Ground state of 3 logarithmic charges on the interval (−2, 3) beside 3 fixed charges

3 classical unit charges move on the interval (−2, 3), with the pair energy −ln|x − x′|. Each also has the energy U(x) = −3 ln|x + 2| − ln|x| − (3/2) ln|x − 3|, from a charge 3 fixed at −2, a charge 1 fixed at 0 and a charge 3/2 fixed at 3. Find the lowest energy E₀, and how many charges lie on each side of 0.

Bounds, including the cost of any other n, are rounded outwards (lower ones down, upper ones up). Gaps come from the printed bounds.

With the order fixed, and the number n of charges left of 0, every term is convex, so the energy lies above its tangent plane and a stationary point is that sector's minimum. Following Stieltjes, let y = Π(x − x_i). The force on x_i from the other mobile charges is y″/(2y′), and must equal U′ = −3/(x + 2) − 1/x − (3/2)/(x − 3). So (x³ − x² − 6x)y″ + (11x² − 14x − 12)y′ vanishes at all 3 zeros of y, and is a multiple of y. The leading power fixes the factor as 39x + λ, with λ still free.

Moving 39xy to the left leaves a tridiagonal eigenvalue problem for λ:
1 ↦ −39x
x ↦ −28x² − 14x − 12
x² ↦ −15x³ − 30x² − 36x
x³ ↦ −48x³ − 72x²
The leading minors of λ minus this matrix, by the three-term recursion, are
λ
λ² + 14λ − 468
λ³ + 44λ² − 1056λ − 14040
λ⁴ + 92λ³ − 24λ² − 79848λ − 168480

The last has 4 real roots. Each gives a y with a different n, as isolating its zeros in interval arithmetic shows, so every sector is covered. Σx and E use the unrounded zeros.
λ | Σx | zeros | n | E, at least
−80.217 | −2.148 | −1.239, −0.682, −0.227 | 3 | −4.5941
−36.659 | 0.756 | −1.049, −0.391, 2.196 | 2 | −10.7852
−2.122 | 3.059 | −0.776, 1.442, 2.392 | 1 | −13.548589
26.998 | 5 | 0.789, 1.719, 2.492 | 0 | −13.4903
Each sector attains its E, so −13.548589 ≤ E₀ ≤ −13.548588, with n = 1. Any other n costs at least 0.058 more. For n = 1, y ≈ x³ − 3.059x² + 0.4738x + 2.679.

Cluster bounds, for comparison. Averaging over all subsets of m charges, E is 6/(m(m − 1)) times the mean energy of a subset in the weaker field tU, with t = (m − 1)/2. The same equation gives a subset's minimum. The last column is the gap per pair, relative to the unit coupling.
m | t | best positions | minimum | factor | lower bound | gap
2 | 1/2 | 0.933, 2.393 | −4.78425 | 3 | −14.353 | 27%